Contact forces on a line: energy bounds for ABCD with masses 2 : 2 : 1 : 6

Particles on a continuous line, at zero total momentum, have H = Σpᵢ²/2mᵢ − Σgᵢⱼ δ(xᵢ − xⱼ), with ħ = 1, masses m_A = 2, m_B = 2, m_C = 1 and m_D = 6, and couplings g_AB = 2, g_AC = 1, g_AD = 3, g_BC = −1, g_BD = 1 and g_CD = 2. Bound the bottom E of the spectrum of ABCD, and test its stability.

Bounds given as decimals are rounded outwards (lower ones down, upper ones up), and decimal values of ε down. Percentages come from the printed numbers.

Pairs. If the kinetic energy is shared out as Σaᵢⱼpᵢⱼ², with pᵢⱼ conjugate to xᵢ − xⱼ, each attractive pair contributes at least −g²/4a. With μ the reduced mass, the naive a = 1/(6μ) drops the pairs' overall motion, and Hall and Post's a = (mᵢ + mⱼ)/(2μΣm) does not. Their optimized version also mixes spectators' momenta into each pᵢⱼ (particles are numbered alphabetically). Percentages are gaps to the best upper bound, relative to its size.
The attractive pairs AB, AC, AD, BD and CD get a = (1/6, 1/4, 1/9, 1/9, 7/36) and E ≥ −6 − 1 − 81/4 − 9/4 − 36/7 = −485/14 (153%), or a = (2/11, 9/44, 8/33, 8/33, 49/132) and E ≥ −11/2 − 11/9 − 297/32 − 33/32 − 132/49 ≥ −19.73 (44%). With p₁₂ = (p₁ − p₂)/2 + (65/326)p₃ + (35/163)p₄, p₁₃ = (p₁ − p₃)/2 + (249/694)p₂ + (119/347)p₄, p₁₄ = (p₁ − p₄)/2 − (3/25)p₂ − (17/75)p₃, p₂₄ = (p₂ − p₄)/2 − (44/145)p₁ − (99/290)p₃ and p₃₄ = (p₃ − p₄)/2 − (136/313)p₁ − (267/626)p₂, the shares can be a = (0.2916, 0.2095, 0.2972, 0.1391, 0.4085), rounded down, and E ≥ −16.44 (20%).

Orderings. Cut space into the orderings of the particles, and split each contact's g into shares y and y′ for the two orderings that meet there. In one ordering, give the particles numbers u that step up by y from left to right. Completing the squares |∂ᵢΨ + 2mᵢuᵢΨ|², with Σmu shifted to 0, absorbs those shares and leaves the energy ε = −2[Σmu² − (Σmu)²/Σm], so E ≥ min ε. One choice is y = g/2. Another is Barta's, 2mᵢuᵢ = −∂ᵢ ln ψ for ψ = exp(−Σκᵢⱼ|xᵢ − xⱼ|) with κ = μg, and then ε is ψ's local energy. Mirror images are counted together.
Here κ = 2 (AB), 2/3 (AC), 9/2 (AD), −2/3 (BC), 3/2 (BD) and 12/7 (CD).
ordering | ε for y = g/2 | 2mu from ψ | its ε
ABCD | −82/11 | −43/6, 7/6, −12/7, 54/7 | −19.61
ABDC | −114/11 | −43/6, 7/6, 30/7, 12/7 | −1165/72
ACBD | −14/11 | −43/6, −8/21, −1/6, 54/7 | −17.88
ACDB | −114/11 | −43/6, −8/21, 33/7, 17/6 | −16.78
ADBC | −102/11 | −43/6, 9/7, 25/6, 12/7 | −18.79
ADCB | −130/11 | −43/6, 9/7, 64/21, 17/6 | −19.63
BACD | −234/11 | −17/6, −19/6, −12/7, 54/7 | −10.95
BADC | −298/11 | −17/6, −19/6, 30/7, 12/7 | −541/72
BCAD | −158/11 | −17/6, −64/21, −11/6, 54/7 | −12.46
BDAC | −166/11 | −17/6, −33/7, 35/6, 12/7 | −13.84
CABD | −126/11 | −12/7, −35/6, −1/6, 54/7 | −14.95
CBAD | −262/11 | −12/7, −25/6, −11/6, 54/7 | −11.61
Halving is limited by BADC, where u = (0, 1, 5/2, 7/2) and E ≥ −2[207/4 − (41/2)²/11] = −298/11 (98%). Barta's choice is limited by ADCB, and gives E ≥ −19.63 (43%).

Best shares. Maximizing min ε, with y + y′ ≥ g at each contact, is a convex problem, whose solution is rounded here. The last column compares its multipliers with the orderings' probabilities in the best one-term trial state, each rounded so that they add up to 1.
ordering | y | ε | probability
ABCD | 1.73, −1.06, 1.36 | −13.96 | 0.031 / 0.025
ABDC | 1.73, 0.24, 0.64 | −13.98 | 0.104 / 0.098
ACBD | 1.44, 0.06, 0.64 | −13.82 | 0.023 / 0.022
ACDB | 1.2, 0.74, 0.36 | −13.91 | 0.056 / 0.052
ADBC | 1.67, 0.76, −0.19 | −13.84 | 0.129 / 0.111
ADCB | 1.59, 1.26, −0.81 | −13.91 | 0.081 / 0.066
BACD | 0.27, 0.29, 1.23 | −13.88 | 0.043 / 0.048
BADC | 0.27, 1.33, 0.77 | −13.80 | 0.148 / 0.190
BCAD | −0.73, 0.71, 1.41 | −13.84 | 0.057 / 0.054
BDAC | 0.52, 1.67, −0.2 | −13.98 | 0.157 / 0.170
CABD | −0.44, 1.51, 0.48 | −13.91 | 0.077 / 0.072
CBAD | −0.27, 0.49, 1.33 | −13.93 | 0.094 / 0.092
So E ≥ −13.98, and with six decimals in y, E ≥ −13.90 (1.4%, 0.1 s).

Upper bounds. The state exp(−Σ c × gap between neighbours) is continuous if each rate c depends only on the two groups that the gap separates, and an ordering then has weight Π1/c, as does its mirror image.
Barta's ψ has c = 43/6 (A|BCD), 17/6 (B|ACD), 12/7 (C|ABD), 54/7 (D|ABC), 6 (AB|CD), 317/42 (AC|BD) and 247/42 (AD|BC), and the weighted mean of its unrounded ε gives E ≤ −13.34. Rates (6.6, 3.4, 2, 8, 6.7, 7.5, 5.9) give −13.61, and a sum of six such terms gives −13.71 (6.3 s).

Result. The same method bounds the fragments, whose energies are the break-up thresholds. For the whole cluster, −13.90 ≤ E ≤ −13.71. The thresholds obey E(ABD) ≥ −11.73, E(ACD) ≥ −10.05, E(BC) + E(AD) ≥ −6.75 and E(CD) + E(AB) ≥ −3.72, and the rest are no lower than the last, so ABCD is stable by at least 1.9.